Is there a gap in a weighted Motzkin chain?

Each site of an infinite chain has the states |0⟩, |u⟩, |d⟩, and H = Σhᵢ, where hᵢ acts on 2 consecutive sites as P₁ + P₂ + P₃ + P₄, with orthogonal projectors on
P₁: 2|0u⟩ − |u0⟩
P₂: 2|d0⟩ − |0d⟩
P₃: |00⟩ − 2|ud⟩
P₄: |du⟩
Bound Δ, the infimum of the positive spectrum over all finite defects and domain walls between zero-energy states.

All bounds are rounded outwards (lower ones down, upper ones up). The percentage width comes from the printed bounds, as does the percentage after “at least”, which is rounded down.

The moves conserve the count N(u) − N(d). Up to period 3, the repeating patterns on which no term acts are u and d.

Upper bounds. H maps a finite defect in such patterns only to other shapes and positions of it, and any positive level among these is at least Δ (z is the Bloch phase per step, tried at ±1). A search of hundreds of defects for low levels gave these examples:
- …ddd uuu… cannot move. On it H = 1.
- …uuu 0 uuu… only hops, in steps of 1. On it 5H = 5 − 2z − 2z⁻¹. At z = 1 this is 1/5.
- …uuu ddd… reaches more than 1000 shapes. Keeping 3, 10, 40, 200, 1000 of them, always adding the narrowest neighbour (widths up to 3, 4, 5, 6, 8), and minimizing ⟨H²⟩/⟨H⟩, which ignores zero modes, gives Δ ≤ 0.737, 0.340, 0.218, 0.169, 0.0679.

On 3 sites, h₁+h₂ splits the strings on which it acts into connected classes:
000 0ud u0d ud0: [[2,−2,0,−2], [−2,8,−2,0], [0,−2,2,−2], [−2,0,−2,8]]/5, eigenvalues 0, 2/5, 8/5, 2
00u 0u0 u00 uud udu (and 1 more with this spectrum): [[5,−2,0,0,−2], [−2,5,−2,0,0], [0,−2,2,−2,0], [0,0,−2,4,0], [−2,0,0,0,9]]/5, characteristic polynomial (x − 1)(625x⁴ − 2500x³ + 3025x² − 1050x + 4), eigenvalues 0.00385, 0.591, 1, 1.41, …
0uu u0u uu0 (and 1 more with this spectrum): [[4,−2,0], [−2,5,−2], [0,−2,1]]/5, eigenvalues 0, 3/5, 7/5
0du d0u du0: [[6,−2,0], [−2,8,−2], [0,−2,6]]/5, eigenvalues 4/5, 6/5, 2
duu (and 1 more with this spectrum): 1

Lower bounds. Let εₘ be the least nonzero level of m consecutive terms with open ends. Terms more than 1 apart commute, so their products are ≥ 0, and ‖h‖ ≤ 1. Squaring the block and adding its translates, as Knabe did, then gives Δ ≥ (mεₘ − 1)/(m − 1), which no length below makes positive. More flexibly, a semidefinite program makes Σᵢⱼhᵢhⱼ/(m − |i − j|) − γΣhᵢ/m + Y⊗1 − 1⊗Y ≥ 0 on the block, where Y acts on the excited states of m − 1 terms, within each class of strings that they connect. Over all translates Y cancels and only distant products are missing, so H² ≥ γH and Δ ≥ γ.
m | largest matrix | εₘ ≥ | in the class of | unknowns in Y | γ | seconds
2 | 5 | 0.00385 | 00u | 4 | fails (≈ −0.94) | 0.02
3 | 12 | 0.00271 | 000u | 50 | fails (≈ −0.067) | 0.04
4 | 30 | 0.00291 | 000uu | 371 | 0.000805 | 0.2
5 | 76 | 0.00293 | 000uuu | 2625 | 0.00451 | 6
6 | 196 | 0.00293 | 000uuuu | – | not run | 0.2

What mattered at m = 4. Each version of that inequality is limited by a worst block state (uncertified), whose products at distance 0, 1, … add up to about the best γ, in units of its energy.
version | % of its energy in the leading parts of h | products by distance | γ
Y = 0 | P₃: 49, P₄: 39, P₁: 6, P₂: 6 | 1.000, −1.334, 0.010, 0.0004 | none
no products beyond distance 1 | P₃: 48, P₄: 36, P₁: 8, P₂: 8 | 1.000, −1.276 | none
full | P₄: 47, P₃: 39, P₁: 7, P₂: 7 | 1.0000, −1.1747, 0.1706, 0.0050 | 0.000805

So 0.00451 ≤ Δ ≤ 0.0679, a width of 93% of the upper bound. The level ε₆ ≤ 0.00294, with 5, 25, 20, 20, 25, 5% of its energy on successive terms (averaged over its degenerate states), lies at least 34% below Δ: the ends put it inside the bulk gap.